Local energies of the spin-(1, ½) XXZ bond-alternating chain

Each cell n ∈ ℤ has spins aₙ and bₙ of lengths 1 and ½ (ħ = 1), and

H = Σₙ [aˣₙbˣₙ + aʸₙbʸₙ + 2 aᶻₙbᶻₙ − 0.5 (bˣₙaˣₙ₊₁ + bʸₙaʸₙ₊₁) − bᶻₙaᶻₙ₊₁].

Bound the ground-state energy per cell, e, by Barta's inequality with Jastrow functions.

Bounds are rounded outwards (lower ones down, upper ones and ⟨H⟩ up). Gaps come from the printed bounds.

Turning a₁, b₂, a₃, b₄, … by π about z leaves no positive off-diagonal element. The ground state is then nonnegative, so for any ψ > 0, e is an average of the local energy Hψ/ψ per cell over configurations, and at least its minimum. For spins of length s and z component m, put ψ = φ Π √binomial(2s, s + m). A step from m to m ± 1 then contributes s ∓ m in place of a square root. A pattern lists the sites in the order a₁, b₁, a₂, … and repeats. In patterns, +, 0 and − are m = 1, 0 and −1.

For φ = 1 the local energy is 0.5 on +↑, −2 on +↓, −0.75 on 0↑, −0.125 on +↑0↑, −1.625 on +↓0↑ and −2.5 on +↓−↑, and a search of all patterns finds nothing lower than −2.5.

For φ = Πₙ u^((aᶻₙ)²), lowering aᶻₙ and raising bᶻₙ multiplies φ by u^(−2aᶻₙ + 1); lowering bᶻₙ and raising aᶻₙ₊₁, by u^(2aᶻₙ₊₁ + 1) (with the values before the move).

pattern | local energy | at u = 5/2
+↑ | 0.5 | 0.5000
+↓ | −0.5 − 1.5u⁻¹ | −1.1000
0↑ | −0.75u | −1.8750
+↑+↓ | −0.75u⁻¹ | −0.3000
+↓0↑ | −0.75 − 0.5u⁻¹ − 0.375u | −1.8875
+↓−↑ | −1.5 − u⁻¹ | −1.9000

Each piece of the local energy depends on at most two consecutive spins, so a configuration is a path through overlapping words, and the lowest is a cycle. The table shows a few, including the lowest from a search of them all, the pattern +↓−↑, so e ≥ −1.9.

For φ = Πₙ u^((aᶻₙ)²) v^(2 aᶻₙbᶻₙ) w^(2 bᶻₙaᶻₙ₊₁), lowering aᶻₙ and raising bᶻₙ multiplies φ by u^(−2aᶻₙ + 1) v^(2aᶻₙ − 1) w^(−2bᶻₙ₋₁ + 2aᶻₙ₊₁); lowering bᶻₙ and raising aᶻₙ₊₁, by u^(2aᶻₙ₊₁ + 1) v^(−2aᶻₙ + 2bᶻₙ₊₁) w^(−2aᶻₙ₊₁ − 1).

pattern | local energy | at u = 7/5, v = 5/9, w = 6/5
+↑ | 0.5 | 0.5000
+↓ | −0.5 − u⁻¹vw³ − 0.5u⁻¹v³w | −1.2592
0↑ | −0.5uv⁻¹w − 0.25uvw⁻¹ | −1.6740
+↑+↓ | −0.75u⁻¹vw | −0.3571
+↑−↓ | 1.5 − 0.5u⁻¹v⁻³w | −0.9994
+↓0↓ | −0.25 − 0.75u⁻¹vw − 0.25uv⁻¹w³ − 0.125uv³w⁻¹ | −1.7208
+↓−↑ | −1.5 − u⁻¹vw⁻³ | −1.72964

With words of four spins, the search finds no cycle below the pattern +↓−↑, so e ≥ −1.7297.

A matrix-product state of bond dimension 32 gives e ≤ −1.69675. Each row below optimizes one factor for every product of z components of its type and of even degree. Distances count places in the order above. The factors printed above were simplified, so a row of the same type can do better. A gap is the distance to −1.69675 as a fraction of |e| ≈ 1.69675.

products | factors | e ≥ | gap | some lowest patterns | ⟨H⟩ in ψ | time
one site | 1 | −1.896 | 12% | 0↓, +↓−↑ | −0.513 | 0.01 s
pairs, distance ≤ 1 | 3 | −1.724 | 1.6% | 0↑, 0↓, +↑−↓ | −1.427 | 0.01 s
pairs, distance ≤ 2 | 5 | −1.723 | 1.5% | +↑−↓, +↓0↓, +↓−↑ | −1.374 | 0.03 s
pairs, distance ≤ 3 | 7 | −1.715 | 1.1% | +↓−↑, 0↑0↓, +↑+↑−↓−↓ | −1.501 | 0.09 s
pairs, distance ≤ 4 | 9 | −1.714 | 1.0% | +↓−↑, 0↑0↓, +↑+↑−↓−↓ | −1.506 | 0.2 s
degree ≤ 4, distance ≤ 2 | 9 | −1.723 | 1.5% | +↑−↓, +↓0↓, +↓−↑ | −1.328 | 0.08 s
degree ≤ 4, distance ≤ 3 | 19 | −1.7013 | 0.27% | −↑, +↓−↑, 0↑0↑0↓0↓ | −1.613 | 0.7 s

So local energies and that state give −1.7013 ≤ e ≤ −1.69675. The lower bound comes from the optimized factors of the row “degree ≤ 4, distance ≤ 3”, by a separate certificate that is not printed. For comparison, locally translation-invariant density matrices on seven spins give e ≥ −1.69739 (1 s), a gap of 0.00064, which is 7.1 times narrower than the 0.00455 of local energies. Altogether, with those density matrices, −1.69739 ≤ e ≤ −1.69675.